Inner projections for two particles on a 4-sphere, with inverse-quartic repulsion

Two spin-½ fermions on the surface of a 4-sphere in ℝ⁵ have H = −½(∇₁² + ∇₂²) + V, with V = 80/r⁴ along the chord r, for unit radius. E is the lowest level of symmetry ¹D°, whose states are functions of r times (x₁y₂ − x₂y₁)(z₁ − z₂) + (x₁z₂ − x₂z₁)(y₁ − y₂).

Bounds are rounded outwards (lower ones down, upper ones up); a tiny safety margin can shift even round values. Gaps come from the printed numbers.

Write the state as f(r) times the free state with orbital momenta 1 and 2. On f, H = 7 + K + V, and means ⟨…⟩ have the weight r⁷(4 − r²)² on [0, 2]. Here Krᵏ = ¼k(k + 12) rᵏ − k(k + 6) rᵏ⁻², so Kr = −7/r + (13/4)r and Kr² = −16 + 7r². Its levels are 0, 7, 16, 27, … ⟨Krᵏ⟩ = 0 and ⟨r⟩ = 640/429 give ⟨r⁻¹⟩ = 160/231, ⟨r²⟩ = 16/7, ⟨r³⟩ = 512/143, ⟨r⁴⟩ = 40/7, ⟨r⁵⟩ = 2048/221, ⟨r⁶⟩ = 320/21, ⟨r⁷⟩ = 8192/323 and ⟨r⁸⟩ = 128/3.

Schwarz's inequality gives V ≥ |g⟩⟨g|/⟨g²/V⟩ for any g. Choosing g = (K − ε)f makes this weaker repulsion solvable: it lifts as many of K's levels above ε as the quadratic form G = ⟨fg⟩ + ⟨g²/V⟩ has negative directions. Try f = 1, with Kf = 0 and 1/V = r⁴/80:
⟨r⁴f²⟩ = ⟨r⁴⟩ = 40/7.
So G = (1/14)ε² − ε, negative from 0 to 14.000. K's next level is 7, so this proves only E − 7 ≥ 7.

At ε = 12.081, two levels must be lifted:
f = 1 + 0.52168r − 0.67012r²
g ≈ −3.65176/r − 1.35908 − 4.60696r + 3.40488r² (used unrounded)
⟨fg⟩ ≈ −1.327
⟨g²/V⟩ ≈ 0.4475;
f = 1 − 2.2043r + 1.1765r²
g = 15.4301/r − 30.905 + 19.4661733r − 5.9777965r²
⟨fg⟩ ≈ −2.33786
⟨g²/V⟩ ≈ 2.33759.
G ≈ [[−0.8795, 3.63×10⁻⁵], [3.63×10⁻⁵, −0.00027]] is negative definite, so E − 7 ≥ 12.081. Bazley's projection on 1, 2, 4, 8 and 16 of K's eigenfunctions gives 7.000, 11.999, 12.12292, 12.12340168 and 12.123401888.

Building f from the first n of 1, r, r², …, with Rayleigh–Ritz in the same, encloses E − 7. Gaps are relative to V's shift of this level, about 12.1.
n | lower | upper | gap | time
2 | 11.87 | 14.15 | 19% | 10 ms
3 | 12.08 | 12.33 | 2.1% | 10 ms
4 | 12.1232 | 12.1258 | 0.021% | 10 ms
6 | 12.123394 | 12.123410 | 0.00013% | 20 ms
8 | 12.1234014 | 12.1234026 | 9.9×10⁻⁶% | 30 ms
12 | 12.1234018879 | 12.1234018899 | 1.7×10⁻⁸% | 60 ms
So, with Bazley's lower bound, 19.123401888 ≤ E ≤ 19.1234018899.